Temple and Schur bounds for Cr₂Ni₂ as a centred triangle

Sites 1, 2 are Cr³⁺ (s = 3/2); sites 3, 4 are Ni²⁺ (s = 1). H = Σ J Sᵢ·Sⱼ over 6 bonds (model values, cm⁻¹):
J = 20 on 1–2, 2–4
J = 16 on 1–3
J = 15 on 2–3
J = 14 on 1–4
J = 4 on 3–4
Bound E(S), the lowest energy of total spin S, and find the ground state's spin.

Bounds are rounded outwards (lower ones down, upper ones up), and the squared elements w and the terms of Schur's sum are rounded up. Errors and differences come from the printed numbers.

With S(…) summing spins, H is H₀ = 4 S₃·S₄ + 14 S₁·S(3,4) + 20 S(1,3,4)·S₂ plus V = 2 S₁·S₃ − 5 S₂·S₃. If S(3,4) and S(1,3,4) have spins a and b, H₀ has Kambe's levels ε = −5 a(a+1) − 3 b(b+1) + 10 S(S+1) − 71.75. Piece by piece,
  2 S₁·S₃ ≥ −2×1×(3/2 + 1) = −5
  −5 S₂·S₃ ≥ −5×(3/2)×1 = −7.5
So V ≥ −5 − 7.5 = −12.5.

By Weyl, a sector's nth level is at least its nth ε − 12.5; ρ is this bound for n = 2. Its first Kambe state has ⟨H⟩ = η ≥ E, where each bond of V adds J × projection factors × the dot product of the groups it joins. V's squared elements w to other states follow from 6j symbols, and only nonzero ones are listed. Temple gives E ≥ η − Σw/(ρ − η) if η < ρ. The Schur complement gives E ≥ L if L < ρ and Σ w/(ε − 12.5 − L) ≤ η − L.

S = 0, 3 multiplets: (a, b) = (2, 3/2) at ε = −113, (1, 3/2) at −93, (0, 3/2) at −83.
  η = −113 + 2×(1/2)×(−3) − 5×(2/5)×(−15/4) = −108.5, and ρ = −105.5.
  To (1, 3/2) at −93: w = (2 + 5)²×1 = 49
  Temple: E ≥ −108.5 − 49/3 ≥ −124.84.
  Schur: L = −114.16 works, as 49/8.66 ≤ 5.659 ≤ 5.66.

S = 1, 7 multiplets: (a, b) = (2, 5/2) at ε = −108, (2, 3/2) at −93, (1, 5/2) at −88, (2, 1/2) at −84, …
  η = −108 + 2×(1/2)×(−1/2) − 5×(11/35)×(−21/4) = −100.25, and ρ = −105.5.
  To (2, 3/2) at −93: w = 5²×63/200 = 7.875
  To (1, 5/2) at −88: w = (5×2 + 3×5)²×21/400 < 32.82
  To (1, 3/2) at −73: w = 5²×63/200 = 7.875
  Temple fails, as η ≥ ρ.
  Schur: L = −108.05 works, as 7.875/2.55 + 32.82/7.55 + 7.875/22.55 ≤ 3.089 + 4.348 + 0.35 = 7.787 ≤ 7.8.

S = 2, 8 multiplets: (a, b) = (2, 7/2) at ε = −89, (2, 5/2) at −68, (2, 3/2) at −53, (1, 5/2) at −48, …
  η = −89 + 2×(1/2)×3 − 5×(2/7)×(−27/4) = −1069/14, between −76.358 and −76.357, and ρ = −80.5.
  To (2, 5/2) at −68: w = 5²×12/49 < 6.123
  To (1, 5/2) at −48: w = 5²×4/7 < 14.29
  Temple fails, as η ≥ ρ.
  Schur: L = −81.79 works, as 6.123/1.29 + 14.29/21.29 ≤ 4.747 + 0.672 = 5.419 ≤ 5.432.

Diagonalization certifies −111.599 ≤ E(0) ≤ −111.598. Errors from that upper end, relative to η − E ≈ −108.5 + 111.598 = 3.098, with Schur and Ritz keeping the lowest Kambe states exactly:
  Weyl: ≥ −125.5 (449%)
  Temple: ≥ −124.84 (427%)
  1 state: ≥ −114.16 (83%), ≤ −108.5 (100%)
  2 states: ≥ −112.18 (19%), ≤ −111.01 (19%)
Second-order perturbation theory, −108.5 − 49/20 ≈ −110.95, is too high by 21% of η − E.

For other spins Weyl gives E(3) ≥ −41.5 from (2, 7/2), E(4) ≥ 38.5 from (2, 7/2), E(5) ≥ 138.5 from (2, 7/2). So S = 0 is lowest, by between −108.05 + 111.598 = 3.548 and −100.25 + 111.599 = 11.349 cm⁻¹.